Smearing bounds for a quantum plasma of two species

Point charges Z fill space on a rigid background of charge density −3/(4πr_s³), with Coulomb forces, in Hartree units. We bound the ground-state energy per particle, ε, at r_s = 0.05, 0.3, 2 and 5.

Species | Fixed share | Z | Mass | Statistics
A | 0.3 | 1 | 1 | Fermi, two flavours
B | 0.7 | 5 | 4 | Fermi, two flavours

Bounds are rounded outwards (lower ones down, upper ones up) unless marked ≈ or "about", and each species' trial energy is rounded up. Gaps come from the printed numbers.

Following Lieb and Narnhofer, smear each charge over a radius R, with a share Q(y) of it within yR. By Newton's theorem that lowers the repulsion, and with the self-energies Z²α/R added the electrostatic energy is positive. Here α = (1 + ∫₀¹Q²/y² dy)/2. The background costs ZβR²/(2r_s³) more, with β = ∫₀¹y² dQ. The best R = r_s∛(Zα/β) bounds the potential energy by −cZ^(5/3)/r_s, where c = (3/2)∛(α²β).

(a) The density ∝ (1 + 4y²)(1 − y⁵)/y² has Q = (3/5)y + (4/5)y³ − (1/10)y⁶ − (3/10)y⁸, so Q²/y² = 9/25 + (24/25)y² + (16/25)y⁴ − (3/25)y⁵ − (13/25)y⁷ − (12/25)y⁹ + (1/100)y¹⁰ + (3/50)y¹² + (9/100)y¹⁴. Then 2α = 1 + 9/25 + 8/25 + 16/125 − 1/50 − 13/200 − 6/125 + 1/1100 + 3/650 + 3/500 = 241173/143000, and β = 1/5 + 12/25 − 3/40 − 6/25 = 73/200. So ∛(α/β) = 1.322 and c ≤ 0.9569.

(b) The density ∝ (1 + 4y²)(1 − y⁴)/y² has Q = (105/164)y + (35/41)y³ − (21/164)y⁵ − (15/41)y⁷, so Q²/y² = 11025/26896 + (3675/3362)y² + (7595/13448)y⁴ − (1155/1681)y⁶ − (399/656)y⁸ + (315/3362)y¹⁰ + (225/1681)y¹². Then 2α = 1 + 11025/26896 + 1225/3362 + 1519/13448 − 165/1681 − 133/1968 + 315/36982 + 225/21853 = 1255022/721149, and β = 35/164 + 21/41 − 15/164 − 35/123 = 43/123. So ∛(α/β) = 1.355 and c ≤ 0.9632.

(c) The density ∝ (1 + 5y³)(1 − y³)/y has Q = (20/27)y² + (32/27)y⁵ − (25/27)y⁸, so Q²/y² = (400/729)y² + (1280/729)y⁵ + (8/243)y⁸ − (1600/729)y¹¹ + (625/729)y¹⁴. Then 2α = 1 + 400/2187 + 640/2187 + 8/2187 − 400/2187 + 125/2187 = 2960/2187, and β = 10/27 + 160/189 − 20/27 = 10/21. So ∛(α/β) = 1.124 and c ≤ 0.9029.

The uniform ball has α = β = 3/5 and c = 9/10, the best of these. Here ⟨Z^(5/3)⟩ = 0.3 + 0.7 × 14.620 = 10.534, which one radius for all would raise to ∛(⟨Z²⟩²⟨Z⟩) = ∛(17.8² × 3.8) = 10.638. Ideal Fermi seas bound the kinetic energy by (0.3 × 0.20335 + 0.7 × 0.089432)/r_s² ≈ 0.12361/r_s². From above, fermions take the best of a Fermi sea, a polarized one and a polarized determinant of Gaussians on a bcc lattice. The species are either mixed but independent, or apart in neutral domains, and the table has each one's energy per particle.

r_s | 0.05 | 0.3 | 2 | 5
ε ≥, uniform balls of one radius | −142.1 | −30.55 | −4.757 | −1.910
ε ≥, (a) | −152.2 | −32.23 | −5.010 | −2.012
ε ≥, (b) | −153.5 | −32.45 | −5.043 | −2.025
ε ≥, (c) | −140.8 | −30.34 | −4.725 | −1.898
ε ≥, uniform balls with R ∝ ∛Z | −140.2 | −30.23 | −4.710 | −1.892
A mixed | 77.5 (sea) | 1.61 (sea) | −0.047 (sea) | −0.039 (crystal)
B mixed | −111.7 (crystal) | −32.64 (crystal) | −5.803 (crystal) | −2.404 (crystal)
ε ≤, mixed | −54.9 | −22.36 | −4.076 | −1.694
A apart | 432.9 (sea) | 10.76 (sea) | 0.048 (sea) | −0.047 (sea)
B apart | −112.6 (crystal) | −33.42 (crystal) | −5.956 (crystal) | −2.469 (crystal)
ε ≤, apart | 51.1 | −20.16 | −4.154 | −1.742
best gap/(0.9⟨Z^(5/3)⟩/r_s) | 45% | 25% | 12% | 7.9%

With each species in its own neutral domain, the kinetic bound becomes about 0.39762/r_s², so ε ≥ −30.6 at r_s = 0.05. That exceeds the upper bound, so there they don't separate in that way.